Magnetization steps of spins 1/2 on a pentagonal prism with all its sides capped

All 15 sites have spin s = 1/2. H = Σ J Sᵢ·Sⱼ over 35 bonds:
J = 2 on 1–2, 1–5, 1–6, 2–3, 2–7, 3–4, 3–8, 4–5, 4–9, 5–10, 6–7, 6–10, 7–8, 8–9, 9–10
J = 1 on 1–11, 1–15, 2–11, 2–12, 3–12, 3–13, 4–13, 4–14, 5–14, 5–15, 6–11, 6–15, 7–11, 7–12, 8–12, 8–13, 9–13, 9–14, 10–14, 10–15
Bound the lowest energy E(S) of each total spin. With M the total Sᶻ, which M are provably the ground state's in H − hM?

Bounds on E(S) are rounded outwards (lower ones down, upper ones up), and the largest ε is rounded up. Gaps, steps and percentages come from the printed numbers.

The polarized state has E(15/2) = 15×0.5 + 20×0.25 = 12.5. A magnon Σ uᵢS⁻ᵢ lowers this by ε if εuᵢ = Σⱼ J sⱼ(uᵢ − uⱼ). Here Σⱼ J sⱼ is 4 on {1…10} and 2 on {11…15}, which leads to ε(ε − 3)²(ε² − 11ε + 29)²(ε⁴ − 11ε³ + (83/2)ε² − (125/2)ε + 125/4)² = 0. The largest ε is the top root of ε² − 11ε + 29, just under 6.6181 (2-fold). Magnons are bosons whose hard cores and SᶻSᶻ repulsion (J > 0) only raise the energy, so E(15/2 − k) ≥ 12.5 − 6.6181k, and ε is the saturation field.

For S = 7/2, split H − 5M into solvable pieces and their symmetry images, whose minima add up to a lower bound. S(A) sums the spins on the sites A, and a ⊗ b → c gives the sizes of two spins and of their sum. M′ is a piece's own M:
  0.5 S(1,2,11)² − 1.5M′ is least at spin 1/2: 0.5×0.75 − 1.5×(1/2) = −0.375 [10 images]
  S(1,7)·S(2,6) − M′ is least at 1 ⊗ 1 → 0: −2 − 1×0 = −2; likewise S(1,10)·S(5,6), S(2,8)·S(3,7), S(3,9)·S(4,8) and S(4,10)·S(5,9)
Bonds in several pieces get their full J: 2×1 = 2 on 1–2, 1–6 (and bonds equivalent by symmetry). The pieces' fields total 2×1.5 + 2×1 = 5 on 1…10; 2×1.5 = 3 on 11…15. The field missing on single spins costs at most 5×2×(1/2) = 5. Subtract the squares' s(s+1) terms, 11.25. The sum is −10×0.375 − 5×2 − 5 − 11.25 = −30, so at M = S, E(S) ≥ −30 + 5S.

A moment bound minimizes ⟨H⟩ requiring only ⟨O†O⟩ ≥ 0 for spin polynomials O of a given degree (at degree 3, scalars and vectors on connected sites), and that S² acts as S(S+1) in the moments used. From degree 2 it also uses two facts about a sector's lowest state: ⟨[H, Sᵢ·Sⱼ×Sₖ]⟩ = 0, and ⟨[O, [H, O]]⟩ ≥ 0 for O = Σ c Sᵢ·Sⱼ. At S = 7/2 the sizes are 10 (<0.1 s), 251 (0.5 s) and 1719 (4 s) moments. Certified bounds on E(S), with the pieces retuned for each S:
S | multiplets | magnons ≥ | pieces ≥ | degree 1 ≥ | degree 2 ≥ | degree 3 ≥ | trial ≤
13/2 | 14 | 5.881 | 5.500 | −11.091 | 5.855 | 5.881 | 5.882
11/2 | 90 | −0.737 | −1.500 | −15.252 | −0.523 | −0.290 | −0.041
9/2 | 350 | −7.355 | −7.500 | −18.285 | −5.498 | −5.268 | −4.859
7/2 | 910 | −13.973 | −12.500 | −20.188 | −9.163 | −8.915 | −8.588
5/2 | 1638 | −20.591 | −15.834 | −20.955 | −11.502 | −11.393 | −11.361
3/2 | 2002 | −27.209 | −15.834 | −20.883 | −12.127 | −11.736 | −11.475
1/2 | 1430 | −33.827 | −15.834 | −20.812 | −12.200 | −11.782 | −11.559

Relative to the spectrum's width, about 12.5 + 11.559 = 24.059, the worst gaps to the trial energies are 93% for magnons (at S = 1/2), 19% for pieces (at S = 5/2), 71% for degree 1 (at S = 13/2), 2.7% for degree 2 (at S = 3/2) and 1.7% for degree 3 (at S = 9/2).

M = S is lowest wherever its trial energy − hS is below the lower bound − hS′ of every other spin S′. That proves these steps below saturation:
  M = 5/2 between h = −11.361 + 11.736 = 0.375 and −8.915 + 11.361 = 2.446
  M = 7/2 between h = −8.588 + 11.393 = 2.805 and −5.268 + 8.588 = 3.32
  M = 9/2 between h = −4.859 + 8.915 = 4.056 and −0.29 + 4.859 = 4.569
  M = 11/2 between h = −0.041 + 5.268 = 5.227 and 5.881 + 0.041 = 5.922
  M = 13/2 between h = 5.882 + 0.29 = 6.172 and 12.5 − 5.882 = 6.618
The widest of these, at 1/3 of the full M, spans 31% of the saturation field. The table leaves M = 1/2 and 3/2 undecided.